Ground-state phase diagram of the Ising model on the rectangular lattice

The infinite rectangular lattice consists of the integer points (x, y), with metric R² = x² + 2y². Each site has a spin σ = ±1, and H = Σ J σᵢσⱼ, counting each pair once, with couplings labelled by symmetry class.

class | R² | example | pairs per site
1 | 1 | (0,0) to (1,0) | 1
2 | 2 | (0,0) to (0,1) | 1
3 | 3 | (0,0) to (1,1) | 2
8 | 11 | (0,0) to (3,1) | 2

Bound the ground-state energy per site, E₀, for all real J₁, J₂, J₃ and J₈.

With spatial averages C = ⟨σᵢσⱼ⟩, the energy per site is E = J₁C₁ + J₂C₂ + 2J₃C₃ + 2J₈C₈. An inequality that holds in every state of a small cluster can be averaged over all the cluster's symmetry images. That makes it a linear constraint on these moments in any configuration, periodic or not. Below, a, b, c, … are the values on a cluster's sites, in order, and brackets give the classes of their pairs.

On the right triangle a (0,0), b (1,0), c (0,1) [ab in class 1; ac in 2; bc in 3], ⟨(b+c−a)²⟩ = 3 − 2C₁ − 2C₂ + 2C₃ ≥ 1, as the sum is odd, so L₁ = 1 − C₁ − C₂ + C₃ ≥ 0.
On the sites of L₁, (a−b+c)² ≥ 1 gives L₂ = 1 − C₁ + C₂ − C₃ ≥ 0.
On the sites of L₁, (a+b−c)² ≥ 1 gives L₃ = 1 + C₁ − C₂ − C₃ ≥ 0.
On the sites of L₁, (a+b+c)² ≥ 1 gives L₄ = 1 + C₁ + C₂ + C₃ ≥ 0.
On the 4-site cluster a (−1,0), b (0,0), c (1,0), d (2,1) [ab, bc in 1; cd in 3; da in 8], one of a = b, b = c, c = d, d ≠ a must fail. Their failure rates obey 2(1 − C₁)/2 + (1 − C₃)/2 + (1 + C₈)/2 ≥ 1, or L₅ = 2 − 2C₁ − C₃ + C₈ ≥ 0.
On a (1,0), b (0,0), c (−1,0), d (2,1) [ab, bc in 1; da in 3; cd in 8], one of a = b, b = c, c = d, d ≠ a must fail. Their failure rates obey 2(1 − C₁)/2 + (1 − C₈)/2 + (1 + C₃)/2 ≥ 1, or L₆ = 2 − 2C₁ + C₃ − C₈ ≥ 0.
On the parallelogram a (2,1), b (1,0), c (0,1), d (−1,0) [ab, bc, cd in 3; da in 8], one of a = b, b = c, c = d, d ≠ a must fail. Their failure rates obey 3(1 − C₃)/2 + (1 + C₈)/2 ≥ 1, or L₇ = 2 − 3C₃ + C₈ ≥ 0.
On the parallelogram a (2,1), b (−1,0), c (0,1), d (1,0) [bc, cd, da in 3; ab in 8], one of a = b, b ≠ c, c ≠ d, d ≠ a must fail. Their failure rates obey (1 − C₈)/2 + 3(1 + C₃)/2 ≥ 1, or L₈ = 2 + 3C₃ − C₈ ≥ 0.
On a (1,0), b (2,1), c (−1,0), d (0,0) [cd, da in 1; ab in 3; bc in 8], one of a = b, b ≠ c, c ≠ d, d ≠ a must fail. Their failure rates obey (1 − C₃)/2 + (1 + C₈)/2 + 2(1 + C₁)/2 ≥ 1, or L₉ = 2 + 2C₁ − C₃ + C₈ ≥ 0.
On a (−1,0), b (2,1), c (1,0), d (0,0) [cd, da in 1; bc in 3; ab in 8], one of a = b, b ≠ c, c ≠ d, d ≠ a must fail. Their failure rates obey (1 − C₈)/2 + (1 + C₃)/2 + 2(1 + C₁)/2 ≥ 1, or L₁₀ = 2 + 2C₁ + C₃ − C₈ ≥ 0.
On a (−1,0), b (0,0), c (1,0), d (0,1), e (1,1), f (2,1), add these lines, whose means follow the arrows:
  −(ab + bc + de + ef) → −4C₁
  −(bd + ce) → −2C₂
  ad + be + cd + cf → 4C₃
  −2af → −2C₈
Over 2⁶ states the least sum is −4, so L₁₁ = 2 − 2C₁ − C₂ + 2C₃ − C₈ ≥ 0.
On the sites of L₁₁, add:
  −(ab + bc + de + ef) → −4C₁
  bd + ce → 2C₂
  −(ad + be + cd + cf) → −4C₃
  2af → 2C₈
Over 2⁶ states the least sum is −4, so L₁₂ = 2 − 2C₁ + C₂ − 2C₃ + C₈ ≥ 0.
On the sites of L₁₁, add:
  ab + bc + de + ef → 4C₁
  −(bd + ce) → −2C₂
  −(ad + be + cd + cf) → −4C₃
  2af → 2C₈
Over 2⁶ states the least sum is −4, so L₁₃ = 2 + 2C₁ − C₂ − 2C₃ + C₈ ≥ 0.
On the sites of L₁₁, add:
  ab + bc + de + ef → 4C₁
  bd + ce → 2C₂
  ad + be + cd + cf → 4C₃
  −2af → −2C₈
Over 2⁶ states the least sum is −4, so L₁₄ = 2 + 2C₁ + C₂ + 2C₃ − C₈ ≥ 0.

These, with the obvious 1 + C₈ ≥ 0 and 1 − C₈ ≥ 0, enclose a polytope with 12 vertices. As E is linear, its least value at a vertex bounds E₀ from below.

vertex | k with Lₖ = 0 | C₁ | C₂ | C₃ | C₈ | E
I | 1, 2, 3, 5, 6, 7, 11, 12 | 1 | 1 | 1 | 1 | J₁ + J₂ + 2J₃ + 2J₈
II | 1, 2, 4, 5, 6, 8, 11, 12 | 1 | −1 | −1 | −1 | J₁ − J₂ − 2J₃ − 2J₈
III | 1, 3, 4, 8, 9, 10, 13, 14 | −1 | 1 | −1 | −1 | J₂ − J₁ − 2J₃ − 2J₈
IV | 2, 3, 4, 7, 9, 10, 13, 14 | −1 | −1 | 1 | 1 | 2J₃ + 2J₈ − J₁ − J₂
V | 1, 3, 8, 10, 11 | −1/3 | 1 | −1/3 | 1 | (3J₂ + 6J₈ − J₁ − 2J₃)/3
VI | 1, 3, 5, 7, 13 | 1/3 | 1 | 1/3 | −1 | (J₁ + 3J₂ + 2J₃ − 6J₈)/3
VII | 6, 8, 11 | 1/3 | −1/3 | −1/3 | 1 | (J₁ − J₂ − 2J₃ + 6J₈)/3
VIII | 2, 4, 6, 8, 14 | 1/3 | −1 | −1/3 | 1 | (J₁ − 3J₂ − 2J₃ + 6J₈)/3
IX | 8, 10, 14 | −1/3 | 1/3 | −1/3 | 1 | (J₂ + 6J₈ − J₁ − 2J₃)/3
X | 2, 4, 7, 9, 12 | −1/3 | −1 | 1/3 | −1 | (2J₃ − J₁ − 3J₂ − 6J₈)/3
XI | 5, 7, 12 | 1/3 | 1/3 | 1/3 | −1 | (J₁ + J₂ + 2J₃ − 6J₈)/3
XII | 7, 9, 13 | −1/3 | −1/3 | 1/3 | −1 | (2J₃ − J₁ − J₂ − 6J₈)/3

Periodic structures realize these:
I: σ = +1 everywhere.
II: σ = −1 only where y ≡ 0 mod 2 (2-site cell).
III: σ = −1 only where x ≡ 0 mod 2 (2-site cell).
IV: σ = −1 only where x + y ≡ 0 mod 2 (2-site cell).
V: σ = −1 only where x ≡ 0 mod 3 (3-site cell).
VI: σ = −1 only where x ≡ 0, 1, 2 mod 6 (6-site cell).
VII: σ = −1 only where x + 3y ≡ 0, 1 mod 6 (6-site cell).
VIII: σ = −1 only where x + 3y ≡ 0, 1, 2 mod 6 (6-site cell).
IX: σ = −1 only where x + 3y ≡ 0, 1, 3 mod 6 (6-site cell).
X: σ = −1 only where 2x + 3y ≡ 0, 1, 2 mod 6 (6-site cell).
XI: σ = −1 only at (−1,0), (0,0), (1,0), (4,0), (−1,1), (0,1), with periods (0,2), (6,0) (12-site cell).
XII: σ = −1 only at (−1,0), (0,0), (2,0), (0,1), (1,1), (4,1), with periods (0,2), (6,0) (12-site cell).

As all 12 are realized, the bound is always exact. A realized vertex is a ground state wherever no adjacent vertex (in brackets) is lower, for example:
X: 2J₁ + 3J₂ + 2J₃ + 6J₈ ≥ 0 (I), J₁ ≥ 2J₃ (II), 3J₂ ≥ J₁ + 4J₃ (III), 2J₃ + 6J₈ ≥ J₁ (IV), J₁ + 2J₂ ≥ 0 (XI), J₂ ≥ 0 (XII).
XI: J₁ + J₂ + 2J₃ + 6J₈ ≥ 0 (I), J₁ ≥ 2J₂ + 4J₃ (II), J₂ ≥ 0 (VI), J₁ + 2J₂ ≤ 0 (X).
XII: 2J₂ ≥ J₁ + 4J₃ (III), 2J₃ + 6J₈ ≥ J₁ + J₂ (IV), J₁ + 2J₂ ≥ 0 (VI), J₂ ≤ 0 (X).

The last table starts from the box in which each moment has its own range, and admits the Lₖ by cluster size. It counts the region's vertices and those that a structure realizes. The searches whose results were kept took 0.4 s.

inequalities | vertices | realized | relative volume
none | 16 | 4 | 4.26
up to 3 sites | 8 | 4 | 1.42
up to 4 sites | 12 | 8 | 1.05
up to 6 sites | 12 | 12 | 1.00